An off-centre donor in a flat parabolic wire

The confinement has ω_x = 2. In effective atomic units and without spin, H = ½p² + 2(x − 0.5)² − 1/r. Enclose E, the lowest level with odd parity under y → −y, in the 2D continuum.

Bounds, including intermediate ones, are rounded outwards (lower ones down, upper ones up), and each ε up to which W ≥ 0 is proved is rounded down. Gaps and percentages come from the printed numbers.

Expanded, H = H₀ − 1/r with H₀ = ½p² + 2x² − 2x + 0.5. Its normal modes have Ω = 2 along x, and motion along y is free. So its spectrum in the sector starts at E₀ = 1.

Dropping the harmonic terms leaves the Coulomb level n = 3/2, so E ≥ −2/9. Giving 0.27p² to the attraction puts its level n = 3/2 at −(2/9)/0.54. Then H₀ − 0.27p² starts at 1·√0.46 ≥ 0.6782. Together, E ≥ 0.2666. From above, the trial function r e^(−λr) with n, abs(m) = 3/2, 1 has ⟨H⟩ = 0.5λ² − (2/3)λ + 0.5 + 2.5/λ², and λ = 1.7 gives E ≤ 1.6768.

To prove E ≥ ε, show that H − ε has no negative eigenvalue. For a share t of the kinetic energy, write H − ε = [t(p² + λ²)/2 − 1/r] + W. The bracket is diagonal in the Sturmians, which are Coulomb functions with the common exponent λ and ⟨1/r⟩ = 1. Its entries are tλn − 1, with n = radial nodes + |m| + ½, so only the first few are negative. If W ≥ 0, then W ≥ WP(PWP)⁻¹PW for any projector P (Aronszajn), and with P on a few Sturmians that leaves a finite matrix. For one function φ, with w = ⟨s, Wφ⟩ on each Sturmian s, the determinant changes sign, so that one negative eigenvalue is lifted, if ⟨φ, Wφ⟩ + Σw²/(tλn − 1) < 0. Sturmians left out of a table have w = 0.

Take t = 0.22, λ = 2.2 and ε = 0.33. Then H₀ − 0.11p² starts at 1·√0.78 ≥ 0.88317. That is at least ε + tλ²/2 = 0.8624, so W ≥ 0. For the single Sturmian φ with n, abs(m) = 3/2, 1,
  Wφ = [2.574/r − 2.25 + 2x² − 2x]φ.
The table has each operator's element between s and φ at λ = 1. By scaling, w is their sum with the weights −2.25/2.2 ≈ −1.0227, 2/2.2³ ≈ 0.18783 and −2/2.2² ≈ −0.41322, plus 2.574 for s = φ.
s (n, abs(m)) | overlap | x² | x | w | tλn − 1 | w²/(tλn − 1)
3/2, 1 | 3/2 | 15/8 | 0 | 1.392 | −0.274 | −7.072
5/2, 1 | −√3/2 | −15√3/8 | 0 | 0.2757 | 0.21 | 0.3620
5/2, 2 | 0 | 0 | 5√3/4 | −0.8946 | 0.21 | 3.811
7/2, 1 | 0 | 15√6/16 | 0 | 0.4313 | 0.694 | 0.2680
7/2, 2 | 0 | 0 | −√15/4 | 0.4001 | 0.694 | 0.2307
7/2, 3 | 0 | 21√10/16 | 0 | 0.7796 | 0.694 | 0.8758
9/2, 1 | 0 | −3√10/16 | 0 | −0.1114 | 1.178 | 0.011
9/2, 3 | 0 | −3√70/16 | 0 | −0.2947 | 1.178 | 0.07373
The last column and ⟨φ, Wφ⟩ = 1.392 add up to −0.048 < 0. That lifts the bracket's only negative entry, so E ≥ 0.33.

Now P takes all Sturmians with n ≤ N. The upper bound is Rayleigh–Ritz's in the same shells, with its own λ, and both are checked in interval arithmetic.
N | functions | λ | t | lower | upper | gap/binding | seconds, given λ
3/2 | 1 | 2.1 | 0.24 | 0.34 | 1.7 | 3.9 | 0.01
5/2 | 3 | 1.7 | 0.28 | 0.44 | 1.05 | 1.8 | 0.01
7/2 | 6 | 1.8 | 0.24 | 0.48 | 0.94 | 1.3 | 0.02
11/2 | 15 | 2 | 0.17 | 0.553 | 0.749 | 0.56 | 0.01
15/2 | 28 | 2.5 | 0.11 | 0.599 | 0.691 | 0.26 | 0.02
21/2 | 55 | 3 | 0.073 | 0.629 | 0.6596 | 0.088 | 0.02
29/2 | 105 | 3 | 0.07 | 0.6442 | 0.6533 | 0.026 | 0.03
41/2 | 210 | 4 | 0.041 | 0.65082 | 0.65195 | 0.0032 | 0.08
57/2 | 406 | 4 | 0.04 | 0.651707 | 0.651794 | 2.5e-4 | 0.3
73/2 | 666 | 4 | 0.04 | 0.6517783 | 0.6517854 | 2.0e-5 | 0.8
The binding energy obeys 0.3482146 ≤ E₀ − E ≤ 0.3482217, and relative gaps use its lower end. The earlier lower bounds fall short of the best upper one by 251% (free atom), 111% (shared kinetic energy) and 92% (one-function projection). For a host like GaAs (mass 0.067, permittivity 12.5) the energy unit is 11.7 meV, so this level lies about 4.07 meV below E₀.

Keeping only the lowest angular momenta, at N = 41/2 and the same λ, with t searched afresh:
max abs(m) | its weight in ψ at N = 73/2 (uncertified) | lower | upper
1 | 0.6803 | 0.13 | 1.54
2 | 0.1071 | 0.37 | 0.98
3 | 0.1104 | 0.42 | 0.90
4 | 0.0474 | 0.53 | 0.76
5 | 0.0216 | 0.53 | 0.741

At N = 41/2 and λ = 4, a small t leaves more Sturmians with tλn < 1, and a large t makes W ≥ 0 fail sooner:
t | 1/(tλ) | W ≥ 0 is proved up to ε = | lower
0.004 | 62.5 | 0.9659 | none found
0.01 | 25.0 | 0.9149 | none found
0.02 | 12.5 | 0.8299 | 0.6435
0.041 | 6.10 | 0.6512 | 0.65082
0.082 | 3.05 | 0.3021 | 0.302

The best Ritz function's moments (uncertified), with the first trial's in brackets, are ⟨1/r⟩ ≈ 0.601 (1.13), ⟨x²⟩ ≈ 0.464 (0.433), ⟨y²⟩ ≈ 5.44 (1.30) and ⟨x⟩ ≈ 0.468 (0).

Other levels, bounded the same way:
sector | level | lower | upper | level − E ≥ | ≤
even in y | 1 | −1.34252 | −1.34242 | −1.99431 | −1.99419

Varying the offset, which leaves E₀ the same:
offset | binding at least | at most
0.05 | 0.38422 | 0.38428
0.3 | 0.37033 | 0.37039
0.5 | 0.34821 | 0.34823
0.65 | 0.32829 | 0.32845